A two-electron CdSe quantum dot in a magnetic field

Two electrons move in a continuous plane with ħω₀ = 10 meV of parabolic confinement and a perpendicular field of 30 T. CdSe is modelled by one band with m* = 0.13, dielectric constant 9.5 and |g*| = 0.7, taking 1 hartree = 27211.4 meV and μ_B = 0.057884 meV/T as exact. Is the ground state a singlet or a triplet?

Bounds on ε, on energies and on the fields at which levels change order are rounded outwards (lower ones down, upper ones up). Percentages come from the printed bounds.

In meV, ½ħω_c = 0.057884 × 30/0.13 = 13.35785, ħω = √(10² + 13.35785²) = 16.68629, and the effective hartree is 27211.4 × 0.13/9.5² = 39.19648. So the relative motion is p² + r²/4 + λ/r with λ = √(39.19648/16.68629) = 1.532652. If λ/r raises its lowest level of angular momentum m by ε, the energy is 16.68629(2 + m + ε) − 13.35785m, less 0.7 × 0.057884 × 30 = 1.21556 for the triplets of odd m. Only m ≥ 0 can win.

In the free state, Bazley gives ε ≥ min(λ/⟨r⟩, 2), and first order ε ≤ λ⟨r⟩/(2m + 1). The tangent 1/r ≥ 3/2a − r²/2a³ leaves an oscillator.
m | ⟨r⟩ | Bazley | a | tangent | first order
0 | √(π/2) | 1.222 | 1.8 | 1.2772 + 1(√0.4744 − 1), so 0.965 | 1.921
1 | (3/2)√(π/2) | 0.815 | 2.2 | 1.0450 + 2(√0.7121 − 1), so 0.732 | 0.961
2 | (15/8)√(π/2) | 0.652 | 2.6 | 0.8842 + 3(√0.8256 − 1), so 0.610 | 0.721

Now let f be that state times n powers of r. Rayleigh–Ritz gives upper bounds, and the inner projection λ/r ≥ λ|g⟩⟨g|r|g⟩⁻¹⟨g|, on the functions g = (free Hamiltonian − energy)f, gives lower ones.
m | at λ = 0 | simple bounds | n = 8
0 | 33.373 | [53.763, 65.427] | [56.81289, 56.81290]
1 | 35.485 | [49.084, 51.521] | [50.37853, 50.37854]
2 | 40.029 | [50.908, 52.061] | [51.63861, 51.63862]
The tangent at a = 2.9 puts m = 3 above 51.035 even with the Zeeman term, and rises by about 2.2 for each further m. So the ground state is the m = 1 triplet, with the m = 2 singlet 1.26007 to 1.26009 meV higher. Of the listed m, the simple bounds would leave m = 1 and 2 open.

The first five m have these energies at other fields, where a higher m may lie lower.
B (T) | ħω | λ | m = 0 | m = 1 | m = 2 | m = 3 | m = 4
0 | √(100 + 0²) = 10.00 | 1.980 | [37.075, 37.076] | [41.311, 41.312] | [48.901, 48.902] | [57.547, 57.548] | [66.660, 66.661]
7.5 | √(100 + 3.339²) = 10.54 | 1.928 | [38.733, 38.734] | [39.624, 39.625] | [44.642, 44.643] | [50.147, 50.148] | [56.741, 56.742]
15 | √(100 + 6.679²) = 12.03 | 1.805 | [43.202, 43.203] | [41.284, 41.285] | [44.541, 44.542] | [47.778, 47.779] | [52.751, 52.752]
45 | √(100 + 20.037²) = 22.394 | 1.323 | [72.828, 72.829] | [62.734, 62.735] | [63.011, 63.012] | [61.428, 61.429] | [64.241, 64.242]
60 | √(100 + 26.72²) = 28.53 | 1.172 | [89.495, 89.496] | [76.219, 76.220] | [75.971, 75.972] | [72.937, 72.938] | [75.625, 75.626]
90 | √(100 + 40.07²) = 41.30 | 0.9742 | [123.030, 123.031] | [104.216, 104.217] | [103.553, 103.554] | [98.191, 98.192] | [101.182, 101.183]

These selected pairs of levels provably change order:
m | n | between (T) | width/upper end | time
0 and 1 | 2 | 9.44 and 10.04 | 6.0% | 0.28 s
0 and 1 | 3 | 9.7436 and 9.7476 | 0.041% | 0.26 s
0 and 1 | 4 | 9.74453 and 9.74466 | 0.0013% | 0.24 s
0 and 1 | 6 | 9.74455 and 9.74456 | 0.00010% | 0.22 s
1 and 3 | 8 | 37.36519 and 37.36520 | 2.7×10⁻⁵% | 0.27 s
1 and 2 | 8 | 51.77730 and 51.77731 | 1.9×10⁻⁵% | 0.34 s